Kerr modes with hopping on an infinite chain with bonds up to third neighbours

The a are boson annihilation operators, with no limit on the numbers n = a†a. H is the sum of h over all shifts of the site numbers. Enclose the ground-state energy per site, e₀, for
  (a) h = −2a₁†a₁ + a₁†²a₁² − (8a₁ + 6a₂†a₁ + 6a₃†a₁ + 6a₄†a₁ + h.c.)
  (b) h = a₁†²a₁² − (2a₁ + 4a₂†a₁ + 4a₃†a₁ + 4a₄†a₁ + h.c.)
  (c) h = 6a₁†a₁ + 3a₁†²a₁² − (2a₁ + 4a₂†a₁ + 2a₃†a₁ + 6a₄†a₁ + h.c.)
  (d) h = 6a₁†a₁ + a₁†²a₁² − (4a₁ + 3a₂†a₁ + 2a₃†a₁ + 2a₄†a₁ + h.c.)

(a) With |A|² = A†A, put each term that changes the n's into a square:
  6|a₁ − a₂|² = 6a₁†a₁ + 6a₂†a₂ − (6a₂†a₁ + h.c.)
  6|a₁ − a₃|² = 6a₁†a₁ + 6a₃†a₃ − (6a₃†a₁ + h.c.)
  6|a₁ − a₄|² = 6a₁†a₁ + 6a₄†a₄ − (6a₄†a₁ + h.c.)
  2|−4 + a₁|² = 32 + 2a₁†a₁ − (8a₁ + h.c.)
Since a†²a² = n(n − 1), what is left, up to shifts, is −32 and a function of each whole number n:
  n₁(n₁ − 1) − 40n₁ ≥ −420, at n₁ = 20
The squares are nonnegative, so adding all this gives e₀ ≥ −452.

For an upper bound, take coherent states with α = (4.5) in every cell, which replace each a and a† by its α. Then ⟨h⟩ = −2·20.25 + 410.0625 − 16·4.5 − 12·20.25 − 12·20.25 − 12·20.25 = −431.4375.

Hence −452 ≤ e₀ ≤ −431.4375, a gap of 4.8% of the trial energy's depth below the vacuum (at 0).

(b) Take
  4|a₁ − a₂|² = 4a₁†a₁ + 4a₂†a₂ − (4a₂†a₁ + h.c.)
  4|a₁ − a₃|² = 4a₁†a₁ + 4a₃†a₃ − (4a₃†a₁ + h.c.)
  4|a₁ − a₄|² = 4a₁†a₁ + 4a₄†a₄ − (4a₄†a₁ + h.c.)
  (1/2)|−4 + a₁|² = 8 + (1/2)a₁†a₁ − (2a₁ + h.c.)
What is left, up to shifts, is −8 and
  n₁(n₁ − 1) − (49/2)n₁ ≥ −325/2, at n₁ = 13
So e₀ ≥ −341/2 = −170.5.

For an upper bound, take coherent states with α = (3.5) in every cell. Then ⟨h⟩ = 150.0625 − 4·3.5 − 8·12.25 − 8·12.25 − 8·12.25 = −157.9375.

Hence −170.5 ≤ e₀ ≤ −157.9375, a gap of 8.0% of the trial energy's depth below the vacuum (at 0).

(c) Take
  4|a₁ − a₂|² = 4a₁†a₁ + 4a₂†a₂ − (4a₂†a₁ + h.c.)
  2|a₁ − a₃|² = 2a₁†a₁ + 2a₃†a₃ − (2a₃†a₁ + h.c.)
  6|a₁ − a₄|² = 6a₁†a₁ + 6a₄†a₄ − (6a₄†a₁ + h.c.)
  |−2 + a₁|² = 4 + a₁†a₁ − (2a₁ + h.c.)
What is left, up to shifts, is −4 and
  3n₁(n₁ − 1) − 19n₁ ≥ −40, at n₁ = 4
So e₀ ≥ −44.

For an upper bound, take coherent states with α = (1.8) in every cell. Then ⟨h⟩ = 6·3.24 + 3·10.4976 − 4·1.8 − 8·3.24 − 4·3.24 − 12·3.24 = −34.0272.

Hence −44 ≤ e₀ ≤ −34.0272, a gap of 29% of the trial energy's depth below the vacuum (at 0).

(d) Take
  3|a₁ − a₂|² = 3a₁†a₁ + 3a₂†a₂ − (3a₂†a₁ + h.c.)
  2|a₁ − a₃|² = 2a₁†a₁ + 2a₃†a₃ − (2a₃†a₁ + h.c.)
  2|a₁ − a₄|² = 2a₁†a₁ + 2a₄†a₄ − (2a₄†a₁ + h.c.)
  2|−2 + a₁|² = 8 + 2a₁†a₁ − (4a₁ + h.c.)
What is left, up to shifts, is −8 and
  n₁(n₁ − 1) − 10n₁ ≥ −30, at n₁ = 5
So e₀ ≥ −38.

For an upper bound, take coherent states with α = (2.2) in every cell. Then ⟨h⟩ = 6·4.84 + 23.4256 − 8·2.2 − 6·4.84 − 4·4.84 − 4·4.84 = −32.8944.

Hence −38 ≤ e₀ ≤ −32.8944, a gap of 16% of the trial energy's depth below the vacuum (at 0).